Laser alignment of 4-bromotoluene at 1 GW/cm²

Treat 4-bromotoluene (SMILES Cc1ccc(Br)cc1) as a rigid rotor with polarizabilities 22.48, 15.06 and 9.76 Å³ along its principal axes of inertia a, b and c (B3LYP/def2-SVPD), in a linearly polarized, nonresonant laser. With no angular momentum about the polarization, a state is a function of the polarization's direction n = (x, y, z) in that frame. In GHz, with L = −i n×∇ on the unit sphere, rounded rotational constants, a coupling of 0.3163 per Å³·GW/cm² and an isotropic shift dropped,

H = 5.5 L_x² + 0.629 L_y² + 0.566 L_z² − 4.02x² − 1.68y².

Ignoring nuclear spin, bound the ground level E, the distance δ to the lowest level that is odd under n → −n, and the alignment ⟨x²⟩. All claims are about this model, not about experiment.

Bounds, including derived ones, are rounded outwards (lower ones down, upper ones up). Percentages come from the printed numbers.

Write X = x², Y = y² and Z = z², so that X + Y + Z = 1. Since ‖(iL_x − w·yz)ψ‖² ≥ 0, L_x² ≥ w(Z − Y) − w²YZ for any real w, and cyclically for the other axes. The choices w = (−0.116, 1.66, −1.54) give

5.5 L_x² ≥ −0.638(Z − Y) − 0.074008YZ,
0.629 L_y² ≥ 1.04414(X − Z) − 1.7332724ZX,
0.566 L_z² ≥ −0.87164(Y − X) − 1.3423256XY,

so H ≥ U ≈ −2.1042X − 1.9136Y − 1.6821Z − 0.074YZ − 1.7333ZX − 1.3423XY. A quadratic on a triangle is lowest at a corner, or at a stationary point of an edge or of the inside. The corners give −2.1042, −1.9136 and −1.6821, and the stationary points −2.3522 at (0.622, 0, 0.378), −2.3513 at (0.571, 0.429, 0) and −2.3538 at (0.596, 0.192, 0.212). Hence E ≥ −2.354, where the potential alone gives −4.02.

The table shows what each square is worth, with the other w's optimized again. If the w's add to zero, U is the local energy of the exponential of a quadratic form, as in Barta's method. Slack is the distance to the best upper bound below, −2.1846691076, relative to the zero-point energy 1.84.

choice | bound | slack
all three free | −2.354 | 9.2%
sum zero: (−0.116, 1.66, −1.544) | −2.354 | 9.2%
without 5.5 L_x² | −2.403 | 12%
without 0.629 L_y² | −2.726 | 29%
without 0.566 L_z² | −2.684 | 27%

Here the third free parameter gains almost nothing over Barta's form.

From above, a constant has energy −5.7/3, so E ≤ −1.900, too high by 15% of the zero-point energy. To converge, keep the spherical harmonics of one parity up to degree J (Ritz's upper bound), and among the rest replace the potential by −4.02. That lowers H and leaves only degree J + 2 coupled, while higher degrees lie above 0.566(J + 4)(J + 5) − 4.02.

J (even, odd) | E | odd level | δ | time
0, 1 | [−2.38, −1.90] | [−1.70, −1.55] | [0.20, 0.83] | 9 ms
2, 3 | [−2.1854, −2.1800] | [−1.66435, −1.66361] | [0.5156, 0.5218] | 10 ms
4, 5 | [−2.184670, −2.184658] | [−1.66428170, −1.66428086] | [0.520376, 0.520390] | 10 ms
6, 7 | [−2.1846691149, −2.1846691076] | [−1.6642816550, −1.6642816543] | [0.520387, 0.520388] | 20 ms

This passes the three squares at J = 2. Without the laser δ would be 1.195, so it is now 0.44 of that. E is concave in the coefficient 4.02 of −x², with slope −⟨x²⟩. It is at least −2.164207 at 3.98 and −2.205223 at 4.06, and at most −2.184669 midway. So (−2.164207 + 2.184669)/0.04 ≤ ⟨x²⟩ ≤ (−2.184669 + 2.205223)/0.04, and the a axis of 4-bromotoluene has 0.5115 ≤ ⟨x²⟩ ≤ 0.5139. The last Ritz state has means (0.513, 0.249, 0.238) for (X, Y, Z), uncertified.

Gaps and ratios use the printed bounds unless stated. Intermediate decimals and uncertified values are each rounded from full precision.